Moment hierarchy for the spin-1/2 XY model in a field on a 2/9-depleted simple cubic lattice, J = (1, 1, 1), h = 0.8

Spins 1/2 with Pauli matrices X, Y, Z sit on an infinite simple cubic lattice with 2/9 of its sites removed. Its 3D cell has seven sites (A, B1 to B6), and B2(1,0,0) is B2 shifted by (1,0,0) cells. Each cell's 15 bonds form three symmetry classes:
class 1, J₁ = 1: A–B1, A–B2(1,0,0), A–B3, A–B4(1,0,0), A–B5(1,0,0), A–B6 (making six-arm stars)
class 2, J₂ = 1: B1–B2, B1–B5, B2–B3, B3–B4, B4–B6, B5–B6 (making hexagons)
class 3, J₃ = 1: B1–B4(0,1,1), B2–B6(0,0,1), B3–B5(0,−1,0) (making dimers)
H = Σ J (XᵢXⱼ + YᵢYⱼ) − h Σ Zᵢ counts each bond once, with h = 0.8. Bound the ground-state energy per site, e.

Bounds and proved ranges are rounded outwards (lower ends down, upper ends up). Gaps and percentages come from the printed numbers.

Let t₁, t₂, t₃ be the means of ⟨XX + YY⟩ over each class and m(A), m(B) those of ⟨Z⟩ over each letter's sites. Then e = (6/7)t₁ + (6/7)t₂ + (3/7)t₃ − (4/35)m(A) − (24/35)m(B). Averaged over spin rotations about z, a bond has ⟨XX⟩ = ⟨YY⟩ = t/2. Squares give a first bound. Products are symmetrized, so that anticommuting strings cancel, and a string outside H is bounded by ±1.
Call A site 0 and B1, B3, B6, B2(1,0,0), B4(1,0,0), B5(1,0,0) sites 1 to 6, with T₁ = X₀X₁+X₀X₂+X₀X₃+X₀X₄+X₀X₅+X₀X₆+Y₀Y₁+Y₀Y₂+Y₀Y₃+Y₀Y₄+Y₀Y₅+Y₀Y₆ and T₂ = Z₀. For V = −6.34 − 0.68 T₁ + T₂,
  0 ≤ V² = 40.1956 + 8.6224 T₁ − 12.68 T₂ + 0.4624 T₁² − 1.36 T₁T₂ + T₂².
On average T₁ = 6t₁, T₂ = m(A), T₁² ≤ 84, T₁T₂ = 0 and T₂² = 1, so 51.7344 t₁ − 12.68 m(A) ≥ −80.0372.
Call B1 site 0 and A, B2, B5, B4(0,1,1) sites 1 to 4, with T₁ = X₀X₁+Y₀Y₁, T₂ = X₀X₂+X₀X₃+Y₀Y₂+Y₀Y₃, T₃ = X₀X₄+Y₀Y₄ and T₄ = Z₀. For V = −3.99 − 0.57 T₁ − 0.62 T₂ − 0.62 T₃ + T₄,
  0 ≤ V² = 15.9201 + 4.5486 T₁ + 4.9476 T₂ + 4.9476 T₃ − 7.98 T₄ + 0.3249 T₁² + 0.7068 T₁T₂ + 0.7068 T₁T₃ − 1.14 T₁T₄ + 0.3844 T₂² + 0.7688 T₂T₃ − 1.24 T₂T₄ + 0.3844 T₃² − 1.24 T₃T₄ + T₄².
On average T₁ = t₁, T₂ = 2t₂, T₃ = t₃, T₄ = m(B), T₁² ≤ 4, T₁T₂ ≤ 4, T₁T₃ ≤ 2, T₁T₄ = 0, T₂² ≤ 12, T₂T₃ ≤ 4, T₂T₄ = 0, T₃² ≤ 4, T₃T₄ = 0 and T₄² = 1, so 4.5486 t₁ + 9.8952 t₂ + 4.9476 t₃ − 7.98 m(B) ≥ −31.6861.
Multiplying by 0.009013 and 0.08593 and adding gives e ≥ −3.44417 + R, with the remainder R = −0.0000005 t₁ + 0.00685 t₂ + 0.00343 t₃ − 0.0000009 m(A) + 0.000008 m(B) (rounded away from zero). Since t₁ ≤ 2, t₂ ≥ −2, t₃ ≥ −2, m(A) ≤ 1 and m(B) ≥ −1, R ≥ −0.02057. So e ≥ −3.4648.

Any state bounds e from above. These repeat a unit along the given cell vectors, perhaps with commuting or disjoint gates on top, so that interval arithmetic can evaluate them on the infinite lattice.
optimized unit | repeated by | e ≤
14 unentangled spins | (2,0,0) (0,1,0) (0,0,1) | −2.2189
14 spins with 30 commuting gates exp(−iθSᶻSᶻ), one a bond, in local axes | (2,0,0) (0,1,0) (0,0,1) | −2.3615
one 14-site cluster | (2,0,0) (0,1,0) (0,0,1) | −2.3315
one 15-site and one 13-site cluster joined by seven 4-site gates | (2,0,0) (0,1,2) (0,1,0) | −2.3684

The matrix ⟨P†Q⟩ over any list of operators is positive semidefinite in every state. A ground state averaged over symmetries keeps its energy, so entries can be equated under translations and 12 point operations, and many vanish or coincide by spin symmetries and time reversal. Optimizing over the remaining entries, or moments, is a semidefinite program, whose dual certificate is verified in interval arithmetic. Lists are centred on A and B1, with 1 included, and reach is the sum of an operator's sites' distances from the centre, in bonds. For example, with A, B1, B3, B6 as sites 0 to 3, the matrix's real part includes
P \ Q | X₀ | X₁ | X₂ | iZ₀Y₂ | iZ₀Y₃
X₀ | 1 | (1/2)t₁ | (1/2)t₁ | (1/2)t₁ | (1/2)t₁
X₁ | (1/2)t₁ | 1 | ⟨X₁X₂⟩ | 0 | 0
X₂ | (1/2)t₁ | ⟨X₁X₂⟩ | 1 | −⟨Z₀Z₂⟩ | 0
iZ₀Y₂ | (1/2)t₁ | 0 | −⟨Z₀Z₂⟩ | 1 | ⟨X₁X₂⟩
iZ₀Y₃ | (1/2)t₁ | 0 | 0 | ⟨X₁X₂⟩ | 1

rung | operators added (how many at each centre) | moments | e ≥ | relative gap to −2.3684 | uncertified t₁, t₂, t₃, m(A), m(B) | seconds
1 | X, Y, Z to reach 1 (21+15); H's own bond strings to reach 1 (12+8) | 30 | −3.0305 | 28% | −1.41, −1.41, −1.41, 0.0001, 0.0001 | <0.1
2 | X, Y, Z to reach 2 (57+48); H's own bond strings to reach 3 (48+36) | 272 | −3.0305 | 28% | −1.41, −1.41, −1.41, 0.0003, 0.0003 | <0.1
3 | other Pauli strings on bonds to reach 1 (42+28) | 383 | −2.5496 | 7.7% | −1.09, −1.15, −1.18, 0.10, 0.17 | 0.2
4 | products of spins two steps apart to reach 2 (243+153) | 1339 | −2.4767 | 4.6% | −1.06, −1.13, −1.12, 0.10, 0.16 | 2
5 | X, Y, Z to reach 3 (135+120); three-spin products to reach 2 (405+162) | 3654 | −2.4475 | 3.3% | −1.05, −1.11, −1.09, 0.11, 0.16 | 24
Three-spin products live on connected triples.

Starting from rung 4's −2.4767, each group of operators is either dropped or extended by one shell, and the extensions' gains were used to choose rung 5:
operators | e ≥ if dropped | next reach (how many) | moments | e ≥ if extended
X, Y, Z | −2.5010 | 3 (135+120) | 2299 | −2.4551
H's own bond strings | −2.4814 | 5 (108+104) | 2446 | −2.4719
other Pauli strings on bonds | −2.4914 | 3 (168+126) | 2487 | −2.4678
products of spins two steps apart | −2.5496 | not run | – | –
three-spin products | absent | 2 (405+162) | 1665 | −2.4678
Dropping products of spins two steps apart costs most, 0.0729 or 67% of that rung's gap. Of the extensions that were run, that of X, Y, Z gains most, 0.0216 or 20% of that rung's gap. Adding other Pauli strings on bonds gained 0.4809 at first, but only 0.0147 of that is lost by dropping them now.

Rung 5 raises the −3.4648 worked out above to −2.4475, with a separate certificate that isn't printed. So −2.4475 ≤ e ≤ −2.3684, which is 0.1495 to 0.2286 below the unentangled state's −2.2189. Diagonalizing 14 sites with periods (2,0,0) (0,1,0) (0,0,1) gives an uncertified −2.4783, which the lower bound rules out for the infinite lattice. Minimizing and maximizing a mean under rung 4 and e ≤ −2.3684 bounds it too.
symmetry-averaged mean | rung 5, uncertified | best trial state | proved range
t₁ | −1.055 | −1.021 | −1.130 to −0.840
t₂ | −1.111 | −1.068 | −1.271 to −0.873
t₃ | −1.092 | −1.041 | not run
m(A) | 0.105 | 0.115 | not run
m(B) | 0.162 | 0.173 | −0.070 to 0.391
XX on A–B2 (2 steps) | 0.471 | not run | 0.288 to 0.552
XX on A–B2(0,0,−1) (2 steps) | 0.455 | not run | 0.211 to 0.555
XX on A–A(1,0,0) (3 steps) | −0.474 | not run | −0.807 to 0.183
XX on A–B3(0,1,0) (3 steps) | −0.463 | not run | not run
XX on A–A(0,1,0) (4 steps) | 0.478 | not run | not run

At other values of h, rung 4 and a state with commuting gates, its repeating unit and angles chosen afresh for each row, give these bounds, beside some of the rung's uncertified means:
h | e ≥ | e ≤ | relative gap | m(A) | m(B) | XX on A–B2
0.2 | −2.4211 | −2.3004 | 5.2% | 0.02 | 0.04 | 0.48
0.4 | −2.4321 | −2.3126 | 5.2% | 0.05 | 0.08 | 0.48
0.6 | −2.4506 | −2.3329 | 5.0% | 0.07 | 0.12 | 0.48
1 | −2.5104 | −2.3984 | 4.7% | 0.13 | 0.20 | 0.47
1.2 | −2.5519 | −2.4437 | 4.4% | 0.16 | 0.24 | 0.47
1.6 | −2.6595 | −2.5596 | 3.9% | 0.21 | 0.33 | 0.45